Bottom of the lowest band, from local energies, in a hexagonal lattice with space group P321

A particle in the infinite continuum has H = −∇² + V, where

V = 0.3 C₁ + 0.3 C₂
C₁ = cos(x + z) + cos(y − z) + cos(x − y − z)
C₂ = [sin(2x − y) − sin(x − 2y) − sin(x + y)] cos z

The coordinates are the phases bᵢ·r of the cell's reciprocal basis, so ∇² = ∂x² + ∂x∂y + ∂y² + 0.5∂z², with energies in units of ħ²b₁²/2m. Reciprocal vectors G = (h, j, l) have integer entries, and |G|² = h² + hj + j² + 0.5l². Bound the least energy E₀, which is measured from V's mean.

Bounds are rounded outwards (lower ones down, upper ones up). Percentages come from the printed numbers.

Term by term V ≥ −(0.3×3 + 0.3×3) = −1.8, and subdividing the cell proves V ≥ v = −0.901. To improve on E₀ ≥ −0.901, write H = (∇ + ∇S)†·(∇ + ∇S) + ε, with S real and periodic. Here ε = V + ∇²S − |∇S|² is the local energy of exp(−S). The first term is nonnegative and annihilates exp(−S), so min ε ≤ E₀ ≤ max ε (Barta).

Build S from C₁ and C₂. Each symmetrized wave C below has −∇²C = tC, so its coefficient in ∇Cᵢ·∇Cⱼ is that in CᵢCⱼ times (tᵢ + tⱼ − t)/2.

wave | t | size at most
C₁ | 1.5 | 3
C₂ | 3.5 | 3
C₃ = cos 2z | 2 | 1
C₄ = cos(2x − y) + cos(x − 2y) + cos(x + y) | 3 | 3
C₅ = cos(x − 2z) + cos(y + 2z) + cos(x − y + 2z) | 3 | 3
C₆ = [cos(2x − y) + cos(x − 2y) + cos(x + y)] cos 2z | 5 | 3
C₇ = cos(2x + 2z) + cos(2y − 2z) + cos(2x − 2y − 2z) | 6 | 3
C₈ = sin(3x − 2y) + sin(3x − y) − sin(2x − 3y) − sin(2x + y) − sin(x − 3y) − sin(x + 2y) | 7 | 6
C₉ = cos 3x + cos 3y + cos(3x − 3y) | 9 | 3
C₁₀ = sin(3x − 2y − 2z) + sin(3x − y + 2z) − sin(2x − 3y − 2z) − sin(2x + y + 2z) − sin(x − 3y + 2z) − sin(x + 2y − 2z) | 9 | 6
C₁₁ = cos(3x + 2z) + cos(3y − 2z) + cos(3x − 3y − 2z) | 11 | 3
C₁₂ = cos(3x − 2z) + cos(3y + 2z) + cos(3x − 3y + 2z) | 11 | 3
C₁₃ = cos(4x − 2y) + cos(2x − 4y) + cos(2x + 2y) | 12 | 3
C₁₄ = [cos(4x − 2y) + cos(2x − 4y) + cos(2x + 2y)] cos 2z | 14 | 3

C₁² = 3/2 + C₄ + C₅ + (1/2) C₇, so |∇C₁|² = 9/4 − (3/4) C₇
C₁C₂ = (1/4) C₈ + (1/4) C₁₀, so ∇C₁·∇C₂ = −(1/4) C₈ − (1/2) C₁₀
C₂² = 3/4 + (3/4) C₃ − (1/2) C₄ − (1/2) C₆ + (1/2) C₉ + (1/4) C₁₁ + (1/4) C₁₂ − (1/4) C₁₃ − (1/4) C₁₄, so |∇C₂|² = 21/8 + (15/8) C₃ − C₄ − (1/2) C₆ − (1/2) C₉ − (1/2) C₁₁ − (1/2) C₁₂ + (5/8) C₁₃ + (7/8) C₁₄

For S = s₁C₁ + s₂C₂, ε has mean −2.25 s₁² − 2.625 s₂², and its terms include C₁ times 0.3 − 1.5 s₁ and C₂ times 0.3 − 3.5 s₂.

The coefficients 0.2 and 3/35 would make ∇²S cancel V. Tuned for a term-by-term estimate, S = 0.2 C₁ + 0.085 C₂ gives
ε = −0.108965625 + 0.0025 C₂ − 0.013546875 C₃ + 0.007225 C₄ + 0.0036125 C₆ + 0.03 C₇ + 0.0085 C₈ + 0.0036125 C₉ + 0.017 C₁₀ + 0.0036125 C₁₁ + 0.0036125 C₁₂ − 0.004515625 C₁₃ − 0.006321875 C₁₄.
The waves add up to at most 0.3616 in size, so E₀ ≥ −0.471.

Tuned for the true minimum, S = 0.17 C₁ + 0.075 C₂ gives
ε = −0.079790625 + 0.045 C₁ + 0.0375 C₂ − 0.010546875 C₃ + 0.005625 C₄ + 0.0028125 C₆ + 0.021675 C₇ + 0.006375 C₈ + 0.0028125 C₉ + 0.01275 C₁₀ + 0.0028125 C₁₁ + 0.0028125 C₁₂ − 0.003515625 C₁₃ − 0.004921875 C₁₄.
At (0, π/2, 0), ε ≈ −0.210, and subdivision proves −0.213 ≤ ε ≤ 0.14 everywhere.

Since min ε is concave in S, it can be maximized numerically, and then proved by subdivision. The listed waves join S in order of their terms' sizes in the last ε above. The shortfall is measured from the upper end of −0.10602 ≤ E₀ ≤ −0.10601, which Ritz's method and a Schur complement give in 476 fully symmetric functions (the ground state is positive, so it has that symmetry).

waves in S | rounded coefficients of C₁, C₂ | E₀ ≥ | relative shortfall | time
C₁ and C₂ | 0.17, 0.074 | −0.212 | 99.98% | 0.2 s
+ C₇, C₁₀ | 0.19, 0.080 | −0.165 | 56% | 0.3 s
+ C₄, C₈, C₁₄ | 0.19, 0.083 | −0.142 | 34% | 2.6 s
+ C₃, C₅, C₆, C₉, C₁₁, C₁₂, C₁₃ | 0.19, 0.084 | −0.120 | 13% | 0.7 s
+ 14 more from the previous row's ε | 0.19, 0.085 | −0.1104 | 4.1% | 1.2 s

The dual of the first row minimizes the energy over densities subject only to the uncertainty relation ⟨−∇²⟩ ≥ (9/16) ⟨C₁⟩²/⟨9/4 − (3/4) C₇⟩ and those for other mixtures of C₁ and C₂. These means are uncertified:

mean of | relaxed density | ground state
C₁ | −0.85 | −0.57
C₂ | −0.37 | −0.12
−∇² | 0.15 | 0.10

Second-order perturbation theory gives −0.3²×(3/2)/1.5 − 0.3²×(3/4)/3.5 ≈ −0.1093, which is provably too low, by about 3.1% of |E₀|.